Casimir bounds for Ni₈ as a ring of 8

All 8 sites are Ni²⁺ (s = 1). H = Σ J Sᵢ·Sⱼ over 8 bonds (model values, cm⁻¹):
J = 10 on 1–2, 1–8, 2–3, 4–5, 5–6, 6–7
J = 4 on 3–4, 7–8
Bound E₀, the lowest of its 6561 energies, by splitting H into solvable pieces.

Bounds are rounded outwards (lower ones down, upper ones up). Gaps, the slack and its shares come from the printed numbers.

If H is a sum of pieces, E₀ is at least the sum of their lowest eigenvalues. S(A) sums the spins on the sites A, so S(A)² = Σ s(s+1) + 2Σ Sᵢ·Sⱼ. Two such spins of sizes a and b, coupled to c (written a ⊗ b → c), have S(A)·S(B) = [c(c+1) − a(a+1) − b(b+1)]/2. Images are under the 4 symmetries generated by (1 6)(2 5)(3 4)(7 8) and (1 5)(2 6)(3 7)(4 8).

Minimizing each bond, E₀ ≥ −6×10×1×(1 + 1) − 2×4×1×(1 + 1) = −136. That would need S₁·S(2,8) = −2×2 = −4, below its minimum −3.

A star is a site with some of its neighbours. A linear program shares the couplings among stars:
  5 S₁·S(2,8) ≥ −5×1×(2 + 1) = −15; likewise S₂·S(1,3), S₅·S(4,6) and S₆·S(5,7)
  2 S₃·S(2,4) ≥ −2×1×(2 + 1) = −6; likewise S₄·S(3,5), S₇·S(6,8) and S₈·S(1,7)
  3 S₁·S₈ ≥ −3×1×(1 + 1) = −6; likewise S₂·S₃, S₄·S₅ and S₆·S₇
Pairs in several pieces get their full J: 2×5 = 10 on 1–2; 5 + 3 + 2 = 10 on 1–8; 2×2 = 4 on 3–4 (and pairs equivalent by symmetry). So E₀ ≥ −4×15 − 4×6 − 4×6 = −108.

Any state's mean energy bounds E₀ from above. A collinear state with 2, 4, 6, 8 down satisfies every bond and gives −6×10 − 2×4 = −68. In a coupled state Sᵢ acts as gᵢS(A) (projection theorem), with g = 1 at first. Joining A to B adds the energy K times the product S(A)·S(B), where K = Σ J gᵢgⱼ over the bonds between them:
  Align S(1,3) to 2: g = 1/2.
  Align S(4,6) to 2: g = 1/2.
  S(1,3) with S₂, 2 ⊗ 1 → 1: product (2 − 6 − 2)/2 = −3, K = 2×10×(1/2) = 10, energy −30; g scales by (6 − 3)/2 = 3/2 and −1/2.
  S(1,2,3) with S₇, 1 ⊗ 1 → 2: product (6 − 2 − 2)/2 = 1, K = 0, energy 0; g scales by 1/2 and 1/2.
  S(1,2,3,7) with S₈, 2 ⊗ 1 → 1: product (2 − 6 − 2)/2 = −3, K = 10×(3/8) + 4×(1/2) = 5.75, energy −17.25; g scales by (6 − 3)/2 = 3/2 and −1/2.
  S(1,2,3,7,8) with S(4,6), 1 ⊗ 2 → 1: product (2 − 2 − 6)/2 = −3, K = 4×(1/2)×(9/16) + 10×(1/2)×(3/4) = 4.875, energy −14.625; g scales by (2 − 3)/2 = −1/2 and 3/2.
  S(1,2,3,4,6,7,8) with S₅, 1 ⊗ 1 → 0: product (0 − 2 − 2)/2 = −2, K = 2×10×(3/4) = 15, energy −30.
So E₀ ≤ −2×30 − 17.25 − 14.625 = −91.875, with S = 0.

method | certified E₀ | relative gap to −97.917
8 bonds | ≥ −136.000 | 39%
+ 8 stars | ≥ −108.000 | 10%
+ mixtures of S(A)², S(B)², S(A)·S(B) (<0.1 s) | ≥ −108.000 | 10%
SDP, ⟨O†O⟩ ≥ 0 for O linear in the spins (10 moments, <0.1 s) | ≥ −136.001 | 39%
SDP, O quadratic (128 moments, <0.1 s) | ≥ −98.821 | 0.92%
collinear | ≤ −68.000 | 31%
coupled | ≤ −91.875 | 6.2%
diagonalization (blocks ≤ 280, <0.1 s) | −97.918 to −97.917 | 0

Uncertified ⟨Sᵢ·Sⱼ⟩, averaged over images, in the ground state (coupled state in brackets): −1.282 (−1.500) on 1–2, −1.592 (−1.313) on 1–8, −1.076 (−1.172) on 3–4. The last split's slack, −97.917 + 108 = 10.083, divides among its pieces by how far their means in that state (from unrounded correlations) exceed their minima:
piece | mean | minimum | share with images
3 S₁·S₈ | −4.78 | −6 | 48%
2 S₃·S(2,4) | −5.34 | −6 | 26%
5 S₁·S(2,8) | −14.37 | −15 | 25%
Rounding makes the shares total 99%.

Diagonalization finds S = 0 for the ground state. It puts other total spins, led by 1, above −93.548, so at least 4.369 cm⁻¹ higher.